Electrons at fillings 2/11, 1/3 and 4/9 of bilayer graphene's N = 2 Landau level, above a metal gate

Spin-polarized electrons on the infinite plane are confined to bilayer graphene's N = 2 Landau level, with ν particles per flux quantum. Lengths are in magnetic lengths ℓ, and energies in e²/ℓ. A metal plane at distance 0.5 gives each charge an opposite image. The pair potential is v(r) = 1/r − 1/√(r² + 1), with transform v̂(k) = 2π(1 − exp(−k))/k. The level's form factor is F = 1 − (1/2)x + (1/16)x², with x = k². We bound ε, the least interaction energy per particle less the uniform mean field, in this projected model.

Bounds are rounded outwards: lower ones and their terms down, and upper ones (the trial states' energies) up. Gaps and percentages come from the printed numbers.

The guiding centres Rⱼ have a structure factor s = ⟨|Σⱼ exp(ik·Rⱼ)|²⟩/N ≥ 0, averaged over angles and without the mean density's peak. Write x = k² and [f] = ∫s f exp(−x/2) dx. A particle has on average aₘ = 2ν − 2(−1)ᵐ + [Lₘ] ≥ 0 partners of relative angular momentum m, with Laguerre's Lₘ(x). The statistics make aₘ = 0 for even m. With U = (1 − (1/2)x + (1/16)x²)² v̂/(4π), ε = ε₀ + [U]/2, where ε₀ = −½∫U exp(−x/2) dx = −0.137746, rounded down. Since s ≥ 0, any W ≤ U has [W] ≤ [U]. A certificate is a W whose moment the constraints bound from below. Interval arithmetic proves each inequality for all x > 0.

Those are the pair constraints. For three-fermion operators O, ⟨O†O + OO†⟩ ≥ 0 gives matrix conditions on the same unknowns. T2 is for a pair with odd m and a hole with angular momentum j about it, up to some m + j. Its diagonal is aₘ/4 + [ψ] ≥ 1, where ψ = 2(i!/(i + l)!) xˡ Lᵢ⁽ˡ⁾(x)² exp(−x/2), i = min(m, j) and l = |m − j|. T1 is for three particles, up to some total angular momentum, and starts with 3a₁ + a₃ ≥ 16 − 16/(3ν).

ν = 2/11.
W = 0.1432L₀ + 0.0812L₁ + 0.0516L₂ + 0.0128L₃ + 0.0177L₄ + 0.0032L₅ = 0.3097 − 0.3096x + 0.2282x²/2 − 0.1156x³/6 + 0.0337x⁴/24 − 0.0032x⁵/120 ≤ U

x | 0.5 | 1 | 1.4 | 2 | 4 | 5.4 | 7 | 10
U | 0.2101 | 0.1000 | 0.0523 | 0.0167 | 0 | 0.0029 | 0.0556 | 0.7666
W | 0.1811 | 0.0963 | 0.0523 | 0.0144 | −0.0040 | 0.0027 | 0.0482 | 0.7320

So [W] = 0.2306 − 0.6194ν + 0.0812a₁ + 0.0128a₃ + 0.0032a₅, and ε ≥ −0.137746 + 0.058990 = −0.078756.

ν = 1/3.
W = 0.0824L₀ + 0.0431L₁ + 0.0288L₂ + 0.0116L₄ + 0.0009L₅ = 0.1668 − 0.1516x + 0.1074x²/2 − 0.0554x³/6 + 0.0161x⁴/24 − 0.0009x⁵/120 ≤ U

x | 0.5 | 1 | 2.4 | 4 | 7.6 | 10 | 15 | 21.8
U | 0.2101 | 0.1000 | 0.0065 | 0 | 0.1114 | 0.7666 | 7.230 | 41.60
W | 0.1033 | 0.0603 | 0.0063 | −0.0073 | 0.1110 | 0.7458 | 7.078 | 41.31

So [W] = 0.1576 − 0.3336ν + 0.0431a₁ + 0.0009a₅, and ε ≥ −0.13775 + 0.02320 = −0.11455.

ν = 4/9.
W = 0.0655L₀ + 0.0343L₁ + 0.0255L₂ + 0.0116L₄ + 0.0009L₅ = 0.1378 − 0.1362x + 0.1041x²/2 − 0.0554x³/6 + 0.0161x⁴/24 − 0.0009x⁵/120 ≤ U

x | 0.5 | 1 | 2 | 3 | 4 | 6 | 10 | 15
U | 0.2101 | 0.1000 | 0.0167 | 0.0009 | 0 | 0.0117 | 0.7666 | 7.230
W | 0.0816 | 0.0451 | 0.0102 | 0.0009 | −0.0011 | 0.0111 | 0.7058 | 6.909

So [W] = 0.1348 − 0.2756ν + 0.0343a₁ + 0.0009a₅, and ε ≥ −0.13775 + 0.00615 = −0.13160.

Upper bounds come from Hartree–Fock states. Uniform occupation gives νε₀, and each density wave adds its direct energy less its exchange. Each crystal starts as named and is iterated towards self-consistency, which changes its pattern where marked. Two crystals that converged poorly are left out.

State | ν = 2/11 | ν = 1/3 | ν = 4/9
uniform occupation | −0.02504 | −0.0459 | −0.0612
stripes | −0.06080 (period 4.9) | −0.0861 (period 4.1) | −0.0977 (period 4)
triangular Wigner crystal | −0.07252 | −0.0969 | −0.1037
triangular crystal of 2-particle bubbles | −0.06654 (relaxed to a honeycomb) | −0.0753 | −0.0945
triangular crystal of 3-particle bubbles | – | −0.0531 | −0.0821
triangular crystal of 4-particle bubbles | – | −0.0861 (relaxed to another pattern) | –

Optimized lower bounds follow, first from the pair constraints up to a given m, and last with one group of them left out.

Constraints | ν = 2/11 | ν = 1/3 | ν = 4/9 | Time
s ≥ 0 alone | −0.13775 | −0.1378 | −0.1378 | –
m ≤ 1 | −0.13302 | −0.1372 | −0.1378 | 0.04 s
m ≤ 3 | −0.10579 | −0.1279 | −0.1366 | 0.08 s
m ≤ 5 | −0.07860 | −0.1144 | −0.1315 | 0.06 s
m ≤ 7 | −0.07679 | −0.1133 | −0.1310 | 0.06 s
m ≤ 11 | −0.07665 | −0.1130 | −0.1309 | 0.08 s
m ≤ 15 | −0.07662 | −0.1126 | −0.1309 | 0.1 s
m ≤ 19 | −0.07658 | −0.1126 | −0.1309 | 0.1 s
pairs and T1 to 15 | −0.07658 | −0.1126 | −0.1278 | 0.2 s
pairs and T2 to 4 | −0.07658 | −0.1126 | −0.1309 | 0.1 s
pairs and T2 to 10 | −0.07654 | −0.1118 | −0.1213 | 0.3 s
pairs and T1 to 15 and T2 to 16 | −0.07633 | −0.1095 | −0.1203 | 1.5 s
m ≤ 19 without the statistics' zeros | −0.07662 | −0.1139 | −0.1313 | –
m ≤ 19 without aₘ ≥ 0 | −0.13405 | −0.1348 | −0.1353 | –

With gaps relative to the best trial state's gain over uniform occupation:
At ν = 2/11, −0.07633 ≤ ε ≤ −0.07252 (8.0%); T1 and T2 close 6.2% of the gap that pairs leave.
At ν = 1/3, −0.1095 ≤ ε ≤ −0.0969 (25%); T1 and T2 close 20% of the gap that pairs leave.
At ν = 4/9, −0.1203 ≤ ε ≤ −0.1037 (39%); T1 and T2 close 39% of the gap that pairs leave.

The first amplitudes at the relaxations' optima are uncertified, and 0 means under 0.0005.

m | 1 | 3 | 5 | 7
pseudopotential Vₘ | 0.107 | 0.0295 | 0.0136 | 0.00568
ν = 2/11: aₘ with pair constraints | 0 | 0 | 0 | 0
with T1 and T2 | 0 | 0 | 0 | 0.56
in the best trial state | 0.01 | 0.09 | 0.46 | 1.09
ν = 1/3: aₘ with pair constraints | 0 | 1.53 | 0.65 | 5.18
with T1 and T2 | 0 | 1.58 | 1.93 | 1.53
in the best trial state | 0.28 | 1.40 | 2.08 | 1.52
ν = 4/9: aₘ with pair constraints | 0 | 3.93 | 0.85 | 2.26
with T1 and T2 | 0.35 | 3.11 | 1.83 | 0.94
in the best trial state | 0.83 | 2.32 | 2.05 | 1.29